Consistent marginals for the XY Kondo necklace

Each cell n ∈ ℤ has two spins ½, with Pauli matrices (Xₙ, Yₙ, Zₙ) and (X′ₙ, Y′ₙ, Z′ₙ), and

H = Σₙ [XₙXₙ₊₁ + YₙYₙ₊₁ − 0.75 (XₙX′ₙ + YₙY′ₙ + ZₙZ′ₙ)].

Bound the ground-state energy per cell, e, by requiring a cluster's density matrix to look translation invariant.

Gaps and percentages come from the printed, rounded numbers, unless stated otherwise.

On the consecutive sites 1, 1′, 2, 2′, 3 (written 1…3), sharing each term equally among its copies gives

K = (1/2) (X₁X₂ + X₂X₃ + Y₁Y₂ + Y₂Y₃) − (3/8) (X₁X′₁ + X₂X′₂ + Y₁Y′₁ + Y₂Y′₂ + Z₁Z′₁ + Z₂Z′₂),

whose translates add up to H. The sectors of K begin at −2.07953 for even parity of the number of steps down from all spins up and −2.07953 for odd. So e ≥ −2.0796 (bounds are verified and rounded outwards). Averaged over translations, the true state has the same reduced density matrix (marginal) on sites 1, 1′, 2 and on 2, 2′, 3, and minimizing ⟨K⟩ under that condition raises the bound to −2.0412. To see what matters, each row below requires one more operator to have the same mean on all its copies in the cluster. Each was picked for its gain and simplicity, from up to 13 tried at that step.

operator | copies' means in the previous optimal density matrix | e ≥ | part of the full gain so far | lost if only this row is dropped (from unrounded values)
Z′ₙZₙ₊₁ | −0.12, −0.32 | −2.0676 | 31% | 16%
XₙXₙ₊₁ | −0.651, −0.705 | −2.0657 | 36% | 0.1%
Y′ₙYₙ₊₁ | −0.514, −0.550 | −2.0646 | 39% | 45%
YₙY′ₙ | 0.500, 0.428 | −2.0622 | 45% | 24%
X′ₙXₙ₊₁ | −0.555, −0.625 | −2.0543 | 66% | 44%
XₙX′ₙ | 0.61, 0.50 | −2.0463 | 87% | 25%
ZₙZ′ₙ | −0.009, −0.041 | −2.0414 | 99.5% | 13%

The multipliers of these conditions add terms that cancel between translates. Rounded, they give the certificate

K′ = 0.5 X₁X₂ + 0.5 X₂X₃ + 0.5 Y₁Y₂ + 0.5 Y₂Y₃ − 0.75 X₂X′₂ − 0.75 Y₂Y′₂ − 0.1 Z₁Z′₁ − 0.65 Z₂Z′₂ − 0.1 Z′₁Z₂ + 0.1 Z′₂Z₃ + 0.3 Y′₁Y₂ − 0.3 Y′₂Y₃ + 0.3 X′₁X₂ − 0.3 X′₂X₃.

The sectors of K′ begin at −2.0439 for even parity and −2.0439 for odd. So e ≥ −2.0439. The last row's −2.0414 uses the multipliers before rounding, and the full −2.0412 uses all the conditions, in separate certificates.

Matrix-product states of bond dimension χ give e ≤ −1.902 (χ = 2), −1.923 (χ = 4) and −1.926 (χ = 8 to 32). The best product state found has −1.750, so the correlation energy is about 0.176. The table's three lower bounds impose no condition, equal means for the terms of H, and equal marginals. The gap from the third to −1.926 is given relative to the correlation energy.

best cluster tried of each length | states | no condition | terms of H | marginals | gap | time
1, 1′, 2 | 8 | −2.396 | −2.396 | −2.396 | 267% | 0.02 s
1…2′ | 16 | −2.396 | −2.396 | −2.396 | 267% | 0.03 s
1…3 | 32 | −2.0796 | −2.074 | −2.0412 | 65% | 0.04 s
1…3′ | 64 | −2.071 | −2.0657 | −2.013 | 49% | 0.06 s
1…4 | 128 | −2.041 | −2.011 | −1.980 | 31% | 0.1 s
1…4′ | 256 | −2.035 | −2.009 | −1.980 | 31% | 1 s

Hence −1.980 ≤ e ≤ −1.926. The lower bound comes from the marginals on sites 1…4, by a separate certificate that is not printed. On sites 1…4′, operators outside H close 35% of the gap left at −2.009.

uncertified mean | optimum on 5 spins | on 8 | trial state
XₙXₙ₊₁ | −0.659 | −0.634 | −0.693
YₙYₙ₊₁ | −0.659 | −0.634 | −0.518
XₙX′ₙ | 0.497 | 0.481 | 0.610
YₙY′ₙ | 0.497 | 0.481 | 0.355
ZₙZ′ₙ | −0.029 | −0.016 | −0.012
Z′ₙZₙ₊₁ | −0.175 | −0.134 | −0.096
Y′ₙYₙ₊₁ | −0.532 | −0.517 | −0.380
X′ₙXₙ₊₁ | −0.532 | −0.517 | −0.627

The optimum has entropy 1.09 bits on sites 1…3 but 1.64 on 1, 1′, 2, a drop that no translation-invariant state can have. On 1…4′ the drop is 1.6 bits.

With coefficient g on O = ZₙZ′ₙ, equal marginals within sites 1…4 and freshly optimized trial states with χ ≤ 16 give:

g | e ≥ | e ≤ | product state | gap | ⟨O⟩ at the optimum | in the trial state
−0.375 | −2.024 | −1.966 | −1.750 | 27% | −0.216 | −0.205
−0.75 | −1.980 | −1.926 | −1.750 | 31% | −0.016 | −0.012
−1.125 | −2.016 | −1.958 | −1.750 | 28% | 0.223 | 0.188
−1.5 | −2.156 | −2.092 | −1.755 | 19% | 0.520 | 0.626
−2.25 | −2.682 | −2.663 | −2.250 | 4.6% | 0.813 | 0.837